A two-dimensional donor in a quarter disc: Temple and Lehmann bounds

In effective atomic units, H = −½∇² − 1/r acts in the 2D continuum region r < 3, 0 < φ < π/2, with ψ = 0 at r = 3 and ψ = 0 on the flat part of the boundary. Enclose E, the lowest level with the angular factor sin 2φ. Levels are counted within that sector.

Bounds, including intermediate ones, are rounded outwards (lower ones down, upper ones up). Gaps and percentages come from the printed numbers.

If E < ρ ≤ E₂, the second level, then (H − E)(H − ρ) ≥ 0. That gives Temple's E ≥ ⟨H⟩ − variance/(ρ − ⟨H⟩) whenever ⟨H⟩ < ρ. Removing the wall at r = 3 lowers every level, to the Coulomb level n = 2 + 3/2 = 7/2, so E₂ ≥ −1²/(2·3.5²) ≥ −0.04082. A share 0.14 of the kinetic energy holds −1/r above its level n = 5/2, −0.08/0.14. The other 0.86 sees the empty cavity, whose second level exceeds 3.936, so E₂ ≥ 0.86·3.936 − 0.08/0.14 ≥ 2.813. The tangent 1/r ≤ (15/32)/r² + 8/15 turns the empty cavity's Bessel order 2 into 7/4. That function's second positive zero exceeds 8.073, so E₂ ≥ 8.073²/18 − 8/15 ≥ 3.087. Rounding down, take ρ = 3.

The angular factor is an eigenfunction of the angular Laplacian with eigenvalue −4. Put r = 3x and write the radial function as r² f(x). On 0 < x < 1,
  Hf = [−x f″ − 5f′ − 6f]/(18x).
The measure is x⁵ dx, and f needs f(1) = 0. The first three basis functions are
  f₁ = 1 − x,  Hf₁ = −(1/18)/x + 1/3
  f₂ = x − x²,  Hf₂ = −(5/18)/x + 1/3 + (1/3)x
  f₃ = x² − x³,  Hf₃ = −2/3 + (5/6)x + (1/3)x²
i, j | ⟨fᵢ, fⱼ⟩ | ⟨fᵢ, Hfⱼ⟩ | ⟨Hfᵢ, Hfⱼ⟩
1, 1 | 1/168 | 23/3780 | 77/6480
1, 2 | 1/252 | 1/216 | 587/45360
2, 2 | 1/360 | 1/252 | 47/3024
1, 3 | 1/360 | 11/3024 | 11/810
2, 3 | 1/495 | 17/5040 | 155/9072
3, 3 | 1/660 | 1/330 | 1763/90720

Alone, f₁ has ⟨H⟩ = 46/45 ≈ 1.022 and variance 0.9514. Subtracting 0.9514/1.978 ≈ 0.481 gives E ≥ 0.541.
The 2×2 secular equation 45ε² − 216ε + 155 = 0 has roots 0.87831 and 3.9217 (rounded up), so E ≤ 0.87831. Lehmann's vector, which maximizes the Temple bound, is near
  f = 11f₁ − 8f₂ = 11 − 19x + 8x²,
  Hf = (29/18)/x + 1 − (8/3)x,
with ⟨H⟩ = 442/503 ≈ 0.87873 and variance 0.003959. Subtracting 0.003959/2.121 ≈ 0.00187 gives E ≥ 0.87686.
The 3×3 secular equation 126ε³ − 1638ε² + 4961ε − 3179 = 0 has roots 0.87829, 3.2312 and 8.8906 (rounded up), so E ≤ 0.87829. Lehmann's vector is near
  f = 10f₁ − 6f₂ − f₃ = 10 − 16x + 5x² + x³,
  Hf = (10/9)/x + 2 − (17/6)x − (1/3)x²,
with ⟨H⟩ = 2308/2623 ≈ 0.879909 and variance 0.006425. Subtracting 0.006425/2.120 ≈ 0.003031 gives E ≥ 0.87687.

More polynomials close the gap, which is given relative to Δ = E₂ − E ≈ 2.33:
functions | Ritz upper | Temple with Ritz's vector | Lehmann lower | gap/Δ | seconds
1 | 1.03 | 0.54 | 0.54 | 0.21 | 0.001
2 | 0.8784 | 0.8758 | 0.8768 | 6.9e-4 | 0.002
3 | 0.8783 | 0.8751 | 0.8768 | 6.4e-4 | 0.003
4 | 0.8779849 | 0.8779653 | 0.8779790 | 2.5e-6 | 0.004
6 | 0.8779842065 | 0.8779841835 | 0.8779841978 | 3.7e-9 | 0.006

The lower bound that each floor gives, with three functions (the last is min Hψ/ψ for a polynomial with one node):
floor | ρ | Lehmann
free atom | −0.04082 | no bound
shared kinetic energy | 2.813 | 0.87669
inverse-square tangent | 3.087 | 0.87700
local energy | 3.2 | 0.87720
At ρ = 3, raising the lower bound from 0.8768 to 0.8779841978 closes 79% of the 3-function gap.

The sector's lowest level of H + g/r is concave in g, with slope ⟨1/r⟩. Local-energy bounds put it above 0.93799 at g = 0.1, above 0.81766 at g = −0.1 and below 0.87799 at g = 0. The two chords give 0.6000 ≤ ⟨1/r⟩ ≤ 0.6033.